Two bosons in a double well, in one dimension

Two bosons (ħ = m = 1) move in the continuum on the whole line, in the potential v(x) = −4 exp(−(x + 1.25)²) − 5 exp(−(x − 1.25)²). They have the softened dipolar repulsion w(r) = 1/(r² + 0.5625)^(3/2). E is the lowest level, and E′ the second level.

Bounds, including those on v, orbital energies and Onsager's cost, are rounded outwards (lower ones down, upper ones up). Gaps come from the printed numbers.

Cutting the line at ±8 with Neumann conditions can only lower E, and v ≥ −0.001 outside. With one or two particles out there, their repulsion dropped and the rest bounded as below, the energy is at least −3.662 − 0.001 = −3.663 or −2 × 0.001 = −0.002. So a lower bound for |x| < 8 holds on the whole line, up to −3.663.

Inside the cuts, orbitals 1 to 3 have energies of at least −3.662, −2.842, −1.511. Dropping w gives E ≥ −2 × 3.662 = −7.324.

Onsager: w is positive definite, so the two particles with countercharges 0.4 and 0.9 at −1.25 and 1.25 have energy ≥ 0, self-terms included. In place of their repulsion, v gains 0.4w(|x + 1.25|) + 0.9w(|x − 1.25|), at a cost of ½(2 + 0.4² + 0.9²)w(0) + 0.36w(2.5) ≤ 3.541. The new levels inside the cuts give E ≥ −2 × 2.269 − 3.541 = −8.079, worse than dropping w.

A preliminary trial state gives E ≤ −6.43. Bazley's inequality w ≥ P[P(w + c)⁻¹P]⁻¹P − c holds for any projection P and shift c > 0. If P keeps the orbital products with energy under the cutoff −6.43 + c, all others stay at or above −6.43, and a finite matrix gives the bound. For the orbitals (1,1) alone, ⟨w⟩ ≈ 1.408 would become 1/0.30856 − 2 ≈ 1.241 at c = 2. The cutoff −4.43 keeps (1,1), (1,2), (1,3) and (2,2), where 1/(w + 2) ≈ [[0.309, −0.027, −0.004, −0.006], [−0.027, 0.465, −0.030, 0.025], [−0.004, −0.030, 0.354, −0.004], [−0.006, 0.025, −0.004, 0.320]]. From unrounded entries and orbital energies, H becomes [[−6.0641, 0.1883, 0.0566, 0.0420], [0.1883, −6.3212, 0.1827, −0.1645], [0.0566, 0.1827, −4.3345, 0.0200], [0.0420, −0.1645, 0.0200, −4.5472]], which gives −6.445. The best trial state's main configurations in the first eight orbitals have these uncertified weights.
orbitals | energy | in that matrix's lowest state | in the best trial state
(1,2) | −3.662 − 2.842 = −6.504 | 0.7933 | 0.8126
(1,1) | −2 × 3.662 = −7.324 | 0.1946 | 0.1719
(2,2) | −2 × 2.842 = −5.684 | 0.0077 | 0.0081
(1,3) | −3.662 − 1.511 = −5.173 | 0.0044 | 0.0048
(2,3) | −2.842 − 1.511 = −4.353 | left out | 0.0012
(3,3) | −2 × 1.511 = −3.022 | left out | 0.0009
all others | – | under 0.0005 | 0.0005

Rayleigh–Ritz with walls at ±8 gives upper bounds, and gaps are relative to w's effect, 0.885.
c | cutoff | Neumann states | lower | upper | gap | time
2 | −4.43 | 4 | −6.445 | −6.430 | 1.7% | 20 ms
3 | −3.43 | 10 | −6.4414 | −6.4344 | 0.79% | 20 ms
5 | −1.43 | 27 | −6.4400 | −6.4384 | 0.18% | 30 ms
10 | 3.57 | 128 | −6.43955 | −6.43932 | 0.026% | 40 ms
30 | 23.57 | 552 | −6.4394814 | −6.4394764 | 0.00056% | 0.27 s
With fewer states, Neumann cuts at ±2 give −7.124 inside and −6.860 outside, and walls there give −5.697. Neumann cuts at ±3 give −6.453 inside and −3.900 outside, and walls there give −6.426. Altogether −6.4394814 ≤ E ≤ −6.4394764.

The same method encloses the other states.
state | bound without w (inside the cuts) | main orbitals and weight | lower | upper | minus E
second level | −6.504 | (1,1), 80% | −5.932495 | −5.932434 | [0.5069814, 0.5070474]
third level | −5.684 | (2,2), 76% | −4.576289 | −4.576257 | [1.8631874, 1.8632244]

Other repulsions give:
w | E | E′ − E
0.1/(r² + 0.5625)^(3/2) | [−7.18355, −7.18354] | [0.70034, 0.70036]
0.25/(r² + 0.5625)^(3/2) | [−6.98198, −6.98196] | [0.52955, 0.52958]
0.5/(r² + 0.5625)^(3/2) | [−6.68314, −6.68311] | [0.30450, 0.30455]
1.5/(r² + 0.5625)^(3/2) | [−6.37156, −6.37155] | [0.97599, 0.97608]